Pairing of 34 active electrons in shells of a cubic grain: quasi-spin bounds

Above two frozen levels, the model keeps seven levels at ε = 0, 2, 3, 5, 8, 9, 10 (in model units), with room for Ω = 3, 3, 1, 6, 3, 3, 3 time-reversed pairs. All 34 electrons are paired (seniority 0). With p_j pairs in level j, and S₊ = Σ S_j₊ creating a pair in any state,
H = 4 p₂ + 6 p₃ + 10 p₄ + 16 p₅ + 18 p₆ + 20 p₇ − G S₊S₋, G = 0.5.
Bound the lowest energy E in this sector.

Bounds are rounded outwards (lower ones down, upper ones up), and the terms that go into them to the safe side. Gaps come from the printed numbers, unless stated otherwise.

The levels are quasi-spins 3/2, 3/2, 1/2, 3, 3/2, 3/2, 3/2, with S_j₊S_j₋ = p_j(Ω_j − p_j + 1). The Fermi sea p = (3, 3, 1, 6, 3, 1, 0) gives E ≤ 144 − 0.5·(3·1 + 3·1 + 1·1 + 6·1 + 3·1 + 1·3) = 134.5. The total quasi-spin is ≤ 11, so its Casimir gives S₊S₋ ≤ 17·6 = 102 and E ≥ 144 − 0.5·102 = 93. The state φ that attains 102 fills each level to 17/22, and has energy (17/22)·240 − 51 ≤ 134.46.

Schur complement. The state φ draws 17 of 22 places without replacement, so its energy variance is (17·5/21)·[3624/22 − (240/22)²] ≤ 185.054. Orthogonal to φ the quasi-spin is ≤ 10, so S₊S₋ ≤ 16·5 and H ≥ 144 − 0.5·80 = 104. With φ's energy rounded down, the lower root of (134.454 − E)(104 − E) = 185.054 gives E ≥ 98.80.

Cauchy–Schwarz. Here the hole ordering S₊S₋ = S₋S₊ + 12 does better. With weights w = 0.067, 0.081, 0.03, 0.242, 0.186, 0.186, 0.208 of sum 1, S₋S₊ ≤ Σ S_j₋S_j₊/w_j, so H ≥ Σ f_j(p_j) − 6 with convex f_j:
f₁ = −(0.5/0.067)(p + 1)(3 − p), increments −7.46, 7.46, 22.39
f₂ = 4 p − (0.5/0.081)(p + 1)(3 − p), increments −2.17, 10.17, 22.52
f₃ = 6 p − (0.5/0.03)(p + 1)(1 − p), increments 22.67
f₄ = 10 p − (0.5/0.242)(p + 1)(6 − p), increments 1.74, 5.87, 10.00, 14.13, 18.26, 22.40
f₅ = 16 p − (0.5/0.186)(p + 1)(3 − p), increments 13.31, 18.69, 24.06
f₆ = 18 p − (0.5/0.186)(p + 1)(3 − p), increments 15.31, 20.69, 26.06
f₇ = 20 p − (0.5/0.208)(p + 1)(3 − p), increments 17.60, 22.40, 27.21
The 17 smallest increments end at 22.40 (next: 22.52) and give p = (3, 2, 0, 6, 2, 2, 2), so E ≥ 0 − 10.519 − 16.667 + 60 + 23.935 + 27.935 + 32.788 − 6 ≥ 111.47.

Two-level pieces. Write H as a sum of six pieces, each with one step of the spectrum and a share of G, so that E is at least the sum of their minima. With q pairs above level k, a piece is tridiagonal in q, for two quasi-spins that Perron–Frobenius makes maximal.
k | piece | quasi-spins | q | lowest ≥
1 | 4 q − 0.005 S₊S₋ | 3/2, 19/2 | 14 to 17 | 55.563
2 | 2 q − 0.02 S₊S₋ | 3, 8 | 11 to 16 | 20.490
3 | 4 q − 0.065 S₊S₋ | 7/2, 15/2 | 10 to 15 | 35.249
4 | 6 q − 0.24 S₊S₋ | 13/2, 9/2 | 4 to 9 | 10.533
5 | 2 q − 0.095 S₊S₋ | 8, 3 | 1 to 6 | −2.286
6 | 2 q − 0.075 S₊S₋ | 19/2, 3/2 | 0 to 3 | −4.656
Piece 1 has diagonal (55.565, 59.605, 63.665, 67.745) and off-diagonal −0.005·(15, 16, √153). Shifted by −55.563, its pivots are 0.00200, 1.23, 8.10, 12 > 0.
Piece 2 has diagonal (20.56, 22.6, 24.72, 26.92, 29.2, 31.56) and off-diagonal −0.02·(√360, √520, √504, √360, √160). Shifted by −20.490, its pivots are 0.0700, 0.0529, 0.295, 5.75, 8.68, 11 > 0.
Piece 6 has diagonal (−3.825, −3.025, −1.925, −0.525) and off-diagonal −0.075·(√153, 16, 15). Shifted by 4.656, its pivots are 0.831, 0.595, 0.312, 0.078 > 0.
Summing all six, E ≥ 114.89.

Barta. No off-diagonal element of H is positive, so E is at least the least local energy Hψ/ψ of any ψ > 0. With the amplitude Π x_j^p_j on each placement of the 17 pairs, Hψ/ψ = Σ 2ε_j p_j − G[17 + (Σ p_j/x_j)(Σ (Ω_j − p_j) x_j)]. For x = 1, 0.84, 0.764, 0.603, 0.373, 0.28, 0.215, the five lowest of the 343 fillings p and the highest are
(3, 3, 1, 6, 3, 1, 0): 144 − 0.5·(17 + 29.445·1.205) ≥ 117.75
(3, 3, 1, 6, 1, 3, 0): 148 − 0.5·(17 + 31.226·1.391) ≥ 117.78
(3, 3, 1, 6, 0, 3, 1): 152 − 0.5·(17 + 33.197·1.549) ≥ 117.78
(3, 3, 1, 1, 3, 3, 3): 190 − 0.5·(17 + 42.25·3.015) ≥ 117.80
(3, 3, 1, 6, 2, 2, 0): 146 − 0.5·(17 + 30.336·1.298) ≥ 117.81
(0, 3, 1, 6, 3, 3, 1): 200 − 0.5·(17 + 38.239·3.43) ≥ 125.92
So E ≥ 117.75.

The projected BCS state (S₁₊ + 0.82 S₂₊ + 0.73 S₃₊ + 0.55 S₄₊ + 0.3 S₅₊ + 0.24 S₆₊ + 0.18 S₇₊)¹⁷|0⟩/17! has a squared norm of about 6.34×10⁻⁷, the t¹⁷ coefficient of (1 + t)³ (1 + 0.6724 t)³ (1 + 0.5329 t) (1 + 0.3025 t)⁶ (1 + 0.09 t)³ (1 + 0.0576 t)³ (1 + 0.0324 t)³. It has ⟨p⟩ ≈ 2.89, 2.84, 0.933, 5.32, 2.05, 1.72, 1.25 and, from unrounded values, Σ 2ε_j⟨p_j⟩ ≤ 158.8959 and ⟨S₊S₋⟩ ≥ 78.1266, so E ≤ 158.8959 − 0.5·78.1266 ≤ 119.833. Barta's least and greatest local energies Hψ/ψ for a converged ψ > 0 (343 components, 30 ms) give 119.808 ≤ E ≤ 119.809, with ⟨p⟩ ≈ 2.89, 2.84, 0.932, 5.31, 2.07, 1.69, 1.27. That upper bound is a gain of 14.691 on the sea, of which this projected state misses 0.16%.

The column G = 0.5 gives the gap from each lower bound above to 119.809, as a share of that gain. The other two use their own gains, and retuned, unrounded bounds.
method | G = 0.125 | G = 0.5 | G = 2 | time
Casimir | 1974% | 182% | 29% | <1 ms
Schur | 2285% | 143% | 6.4% | <1 ms
Cauchy–Schwarz | 227% | 57% | 31% | 0.1 s
two-level pieces | 341% | 33% | 1.9% | 0.3 s
Barta | 147% | 14% | 0.67% | 50 ms